The best order of 7 unequal ions in a linear harmonic trap

7 classical particles move on the x axis: 5 of kind A (charge q = 1, trap energy 0.5x²) and 2 of kind B (charge q = 6, trap energy 0.5x²). A pair at distance r adds qq′/r. Find the order in the ground state, and enclose its energy E₀.

Bounds, including the cost of other orders, are rounded outwards (lower ones down, upper ones up), and the closest rival's energy down and its slack up. Percentages come from the printed bounds.

Clusters first. Write each trap energy as kx²/2. The k total 7, so Lagrange's identity bounds the trap energy below by Σ_pairs kk′r²/14, and each pair can be minimized alone.
pair | number | energy | best r | minimum
AA | 10 | (1/14)r² + 1/r | 1.913 | 0.7841
AB | 10 | (1/14)r² + 6/r | 3.476 | 2.5892
BB | 1 | (1/14)r² + 36/r | 6.316 | 8.5492
So E₀ ≥ 42.28. The sum of a triple's three such pair energies has the minimum (certified as below) AAA 2.625 (×10), AAB 6.240 (×20), BAB 13.757 (×5). Each pair lies in 5 triples, and dividing the total by 5 gives E₀ ≥ 43.96. The 35 clusters of 4, divided by 10, give 45.19. The 21 clusters of 5, divided by 10, give 46.16.

In a fixed order each pair energy is convex in x′ − x, so it lies above its tangent at trial positions, a constant force qq′/r². The particles then decouple. With G the net force on one from the others, minimizing kx²/2 − Gx gives E ≥ E_trial − Σ (kx − G)²/(2k) for that whole order. Take BAAAAAB at −3.6, −1.5, −0.7, 0, 0.7, 1.5, 3.6. For each later particle, a row gives the distance, the pair energy and the force on that particle.
B₁ | 2.1, 2.857, 1.361 | 2.9, 2.069, 0.713 | 3.6, 1.667, 0.463 | 4.3, 1.395, 0.324 | 5.1, 1.176, 0.231 | 7.2, 5, 0.694
A₂ | 0.8, 1.25, 1.563 | 1.5, 0.667, 0.444 | 2.2, 0.455, 0.207 | 3, 0.333, 0.111 | 5.1, 1.176, 0.231
A₃ | 0.7, 1.429, 2.041 | 1.4, 0.714, 0.51 | 2.2, 0.455, 0.207 | 4.3, 1.395, 0.324
A₄ | 0.7, 1.429, 2.041 | 1.5, 0.667, 0.444 | 3.6, 1.667, 0.463
A₅ | 0.8, 1.25, 1.563 | 2.9, 2.069, 0.713
A₆ | 2.1, 2.857, 1.361
particle | G | kx | slack
B₁ | −3.786 | −3.6 | 0.017
A₂ | −1.195 | −1.5 | 0.047
A₃ | −0.806 | −0.7 | 0.0056
A₄ | 0 | 0 | 0
A₅ | 0.806 | 0.7 | 0.0056
A₆ | 1.195 | 1.5 | 0.047
B₇ | 3.786 | 3.6 | 0.017
The rows' pair energies sum to 14.164 + 3.881 + 3.993 + 3.763 + 3.319 + 2.857, and the trap adds 15.700. The minimum for BAAAAAB is therefore in [47.53, 47.68].

trial for BAAAAAB | lower | upper | gap/E₀
equal spacing 1.2 from −3.6, matched to the equilibrium | 10 | 54 | 92%
equilibrium rounded to 0.1 | 47.53 | 47.68 | 0.31%
equilibrium rounded to 0.01 | 47.6550 | 47.6584 | 0.0071%
equilibrium rounded to 0.001 | 47.658101 | 47.658119 | 3.8×10⁻⁵%
Measured from the final upper bound, the cluster bounds leave 11%, 7.8%, 5.2% and 3.1%.

The closest rival, ABAAAAB, taken at −3.6, −2.2, −0.6, 0.1, 0.8, 1.6, 3.8, has the unbalanced forces 0.156, −0.299, −0.013, 0.225, 0.24, −0.174, −0.036, so it can't go below its energy less its slack, 53.617 − 0.127 = 53.49. Certifying all 12 orders (up to reflection) at their equilibria, in interval arithmetic, took 0.03 s.
rank | order | spacings | E, at least
1 | BAAAAAB | 2.18, 0.77, 0.70, 0.70, 0.77, 2.18 | 47.658116
2 | ABAAAAB | 1.37, 1.63, 0.72, 0.70, 0.76, 2.20 | 53.60
3 | AAAAABB | 0.81, 0.70, 0.66, 0.68, 1.51, 3.08 | 56.73
4 | AABAAAB | 0.79, 1.28, 1.44, 0.72, 0.76, 2.22 | 56.82
5 | AAAABAB | 0.80, 0.69, 0.67, 1.35, 1.44, 2.30 | 58.29
6 | AAABAAB | 0.79, 0.70, 1.28, 1.39, 0.78, 2.24 | 58.30
7 | ABAAABA | 1.35, 1.65, 0.73, 0.73, 1.65, 1.35 | 59.90
8 | AABAABA | 0.78, 1.26, 1.47, 0.75, 1.67, 1.33 | 63.49
9 | AAABABA | 0.78, 0.69, 1.25, 1.45, 1.73, 1.30 | 65.41
10 | AAAABBA | 0.79, 0.68, 0.66, 1.31, 2.54, 1.27 | 66.02
11 | AABABAA | 0.77, 1.23, 1.53, 1.53, 1.23, 0.77 | 67.48
12 | AAABBAA | 0.77, 0.68, 1.22, 2.38, 1.21, 0.76 | 69.95
The first equilibrium's energy is at most 47.658117. So 47.658116 ≤ E₀ ≤ 47.658117, and the ground state is BAAAAAB. Any inequivalent order costs at least 5.9 more, about 12% of E₀.